The best shape of cluster for the extended Hubbard model on the square bilayer at n = 7/8

Spin-½ electrons move on an infinite two-dimensional lattice with sites A and B in each cell. Each cell's bonds, with the far end's cell offset in brackets, are of two types:
  α: A–A(1,0), B–B(1,0), A–A(0,1), B–B(0,1), with t = 1
  β (between the layers): A–B, with t = 2
Each site has five bonds.

  H = Σ_bonds [−t T_ij + V n_i n_j] + Σ_sites U d_i,

with T_ij = Σ_σ (c†_iσ c_jσ + h.c.), n_i = n_i↑ + n_i↓ and d_i = n_i↑ n_i↓. Here V = −0.5 and U = 3. There are n = 7/8 electrons per site, or 7/4 per cell, and e is the ground-state energy per site.

Which of these clusters of seven sites gives the highest lower bound on e? Sites are named by position, so B10 is site B of cell (1,0).
  (a) A00 B00 A01 A11 A20 A21 A22
  (b) A02 A10 A11 A12 B12 A13 A22
  (c) A01 B01 A02 A10 B10 A11 A21
  (d) A01 A02 A10 A11 B11 A12 A20
  (e) A00 B00 A01 A02 A10 A11 B11
  (f) A01 B01 A02 A10 A11 B11 A12
  (g) A01 B01 A02 B02 A10 A11 B11
  (h) A00 B00 A01 B01 A02 A11 B11
  (i) A00 B00 A01 B01 A10 B10 A11

Bounds are rounded outwards (lower ones down, upper ones up). Gaps come from the printed numbers.

Averaging a ground state over the lattice's symmetries keeps its energy and gives equivalent terms equal means. All sites are equivalent. So if a cluster operator h has the same total coefficient, for each type of term, as one cell of H − μ Σ n_i, then 2e − 1.75μ = ⟨h⟩, which is at least the lowest level λ of h over all sectors of particle number and Sᶻ. Each bound has its own best μ, and a cluster's means refer to a mixture of the lowest states of h with the right density. A cell has four α bonds and one β bond, so with the sites numbered as listed, equal weights are:
cluster | bonds | shape | weight of a bond (α, β) | of a site
(a) | α 13 34 46 56 67, β 12 | tree | 4/5, 1 | 2/7
(b) | α 14 23 34 46 47, β 45 | tree | 4/5, 1 | 2/7
(c) | α 13 16 46 67, β 12 45 | tree | 1, 1/2 | 2/7
(d) | α 12 14 26 34 37 46, β 45 | 4-ring, three dangling sites | 2/3, 1 | 2/7
(e) | α 13 15 34 36 56, β 12 67 | 4-ring, three dangling sites | 4/5, 1/2 | 2/7
(f) | α 13 15 26 37 45 57, β 12 56 | two 4-rings, one dangling site | 2/3, 1/2 | 2/7
(g) | α 13 16 24 27 56, β 12 34 67 | two 4-rings, one dangling site | 4/5, 1/3 | 2/7
(h) | α 13 24 35 36 47, β 12 34 67 | two 4-rings, one dangling site | 4/5, 1/3 | 2/7
(i) | α 13 15 24 26 37 57, β 12 34 56 | three 4-rings | 2/3, 1/3 | 2/7

Upper bounds come from trial states. Uncorrelated sites, filled at random so as to minimize just the on-site terms, have energy −245/256. A Hartree–Fock state with no appreciable local spins and about equal densities on all sites gives e ≤ −2.6131. Separate strips holding 4/5 of the bonds, in matrix-product states of bond dimension 50, give e ≤ −2.5352. A gap is the distance from a lower bound to −2.6131, relative to the energy −245/256 + 2.6131 ≈ 1.6561 gained over the uncorrelated sites.

Each bound is at its best μ. N lists the particle numbers in one optimal mixture, with uncertified probabilities.
cluster | equal weights | optimized weights | gap | N | seconds
(a) | −4.5023 | −4.1295 | 92% | 5 (0.32), 6 (0.23), 7 (0.45) | 2
(b) | −3.9073 | −3.2153 | 36% | 2 (0.182), 4 (0.087), 7 (0.610), 9 (0.069), 10 (0.049), others (0.003) | 3
(c) | −4.2571 | −3.7401 | 68% | 5 (0.29), 6 (0.29), 7 (0.42) | 4
(d) | −4.0986 | −3.4045 | 48% | 2 (0.02), 4 (0.26), 6 (0.10), 7 (0.52), 8 (0.10) | 3
(e) | −4.0093 | −3.5574 | 57% | 4 (0.064), 5 (0.214), 6 (0.255), 7 (0.467) | 2
(f) | −3.6831 | −3.3231 | 43% | 6 (0.875), 7 (0.125) | 5
(g) | −3.6025 | −3.3935 | 47% | 5 (0.29), 6 (0.30), 7 (0.41) | 2
(h) | −3.6202 | −3.3155 | 42% | 6 (0.875), 7 (0.125) | 2
(i) | −3.3946 | −3.3107 | 42% | 6 (0.875), 7 (0.125) | 2

Cluster (b) is best after optimization, while with equal weights (i) is best. More bonds do not settle it: (i) has 9, against 6 in (b). Reweighting helps (d) most, by 0.6941.

The weights of (a), at μ = −2.16, round to
  h = −1.5 T_13 − 0.47 T_34 − 0.79 T_46 − 1.24(T_56 + T_67)/2 − 2 T_12 + 2.13 d_1 + 1.21 d_2 + 0.74 d_3 + 0.49 d_4 + 0.21(d_5 + d_7)/2 + 1.22 d_6 − 0.83 n_1 n_3 − 0.31 n_3 n_4 − 0.27 n_4 n_6 − 0.59(n_5 n_6 + n_6 n_7)/2 − 0.5 n_1 n_2 + 1.31 n_1 + 0.54 n_2 + 0.82 n_3 + 0.61 n_4 + 0.46(n_5 + n_7)/2 + 0.58 n_6.
With 0, 1, 2, … electrons the lowest levels are about 0.00, −1.57, −3.00, −3.75, −4.456, −4.480, −4.481, −4.478, −4.453, −4.03, −3.51, −2.41, −1.21, 1.55, 4.64. The proved minimum gives e ≥ [−4.4810 − 2.16 × 1.75]/2 = −4.1305. A separate certificate, not shown, has less rounded coefficients, and its own minimum over all particle numbers gives −4.1295.

The weights of (i), at μ = −1.48, round to
  h = −1.81(T_13 + T_15)/2 − 1.13(T_24 + T_26)/2 − 1.06(T_37 + T_57)/2 − 0.91 T_12 − 1.09(T_34 + T_56)/2 + 1.5 d_1 + 1.01 d_2 + 1.9(d_3 + d_5)/2 + 1.1(d_4 + d_6)/2 + 0.49 d_7 − 0.91(n_1 n_3 + n_1 n_5)/2 − 0.53(n_2 n_4 + n_2 n_6)/2 − 0.56(n_3 n_7 + n_5 n_7)/2 − 0.21 n_1 n_2 − 0.29(n_3 n_4 + n_5 n_6)/2 + 0.19 n_1 + 0.5 n_2 + 1.31(n_3 + n_5)/2 + 0.53(n_4 + n_6)/2 + 0.43 n_7.
The levels are about 0.00, −1.51, −2.95, −3.22, −3.53, −3.76, −4.031, −4.032, −3.86, −3.25, −2.70, −2.05, −1.45, 0.22, 1.92. The proved minimum gives e ≥ [−4.0320 − 1.48 × 1.75]/2 = −3.3110. A separate certificate with less rounded coefficients gives −3.3107.

For (b), at μ = −1.37, h is the sum over rows of the coefficient times the average of the operators.
operators | equal share | mean at equal shares (uncertified) | optimized coefficient, rounded
T_ij on α bonds, total −4:
  T_14, T_46, T_47 | 3/5 | 0.60 | −2.96
  T_23 | 1/5 | 1.80 | −0.01
  T_34 | 1/5 | 0.48 | −1.03
d_i, total 6:
  d_1, d_6, d_7 | 3/7 | 0.02 | 0.28
  d_2 | 1/7 | 0.11 | 0
  d_3 | 1/7 | 0.24 | 0.19
  d_4 | 1/7 | 0.33 | 5.05
  d_5 | 1/7 | 0.12 | 0.48
n_i n_j on α bonds, total −2:
  n_1 n_4, n_4 n_6, n_4 n_7 | 3/5 | 0.85 | −1.34
  n_2 n_3 | 1/5 | 0.66 | 0
  n_3 n_4 | 1/5 | 1.32 | −0.66
n_i, total 2.74:
  n_1, n_6, n_7 | 3/7 | 0.72 | 1.05
  n_2 | 1/7 | 0.86 | 0
  n_3 | 1/7 | 1.12 | 0.5
  n_4 | 1/7 | 1.19 | 0.84
  n_5 | 1/7 | 0.79 | 0.35
The terms that leave no choice add −2 T_45 − 0.5 n_4 n_5.
The levels are about 0.00, −2.23, −4.036, −4.038, −4.041, −4.024, −4.029, −4.033, −4.029, −4.028, −4.025, −4.021, −3.97, −1.69, 1.48. The proved minimum gives e ≥ [−4.0408 − 1.37 × 1.75]/2 ≥ −3.2192. A separate certificate with less rounded coefficients gives −3.2153. Equal weights let ⟨T_23⟩ exceed ⟨T_34⟩ by 1.32, and the optimum brings both to about 0.68. Site 2 ends up nearly unused.

The gap 0.6022 of (b) splits among the terms of H by the difference of their uncertified means:
term | coefficient per site | mean in the bound | in the best trial state | part of the gap
T_ij on α bonds | −2 | 0.6821 | 0.5384 | 0.287
T_ij on β bonds | −1 | 1.3314 | 1.2375 | 0.094
d_i | 3 | 0.1344 | 0.1914 | 0.171
n_i n_j on α bonds | −1 | 0.7716 | 0.7294 | 0.042
n_i n_j on β bonds | −0.25 | 0.6058 | 0.5742 | 0.008

Two shapes can share H, each adding its own λ. Pairing (b) with (i) gives −3.1874, with (h) −3.1875, with (g) −3.1901 and with (f) −3.2015, and pairing it with (a), (c), (d) or (e) gains nothing at this precision.

Result: −3.1874 ≤ e ≤ −2.6131, a gap of 35%. The lower bound comes from pairing (b) with (i), by a separate certificate that is not shown.

With U and V set to zero, the optimized bounds become (a) −3.8781, (b) −2.8063, (c) −3.4346, (d) −3.0311, (e) −3.2144, (f) −2.9790, (g) −3.0880, (h) −2.9775 and (i) −2.9784, so the lead is unchanged.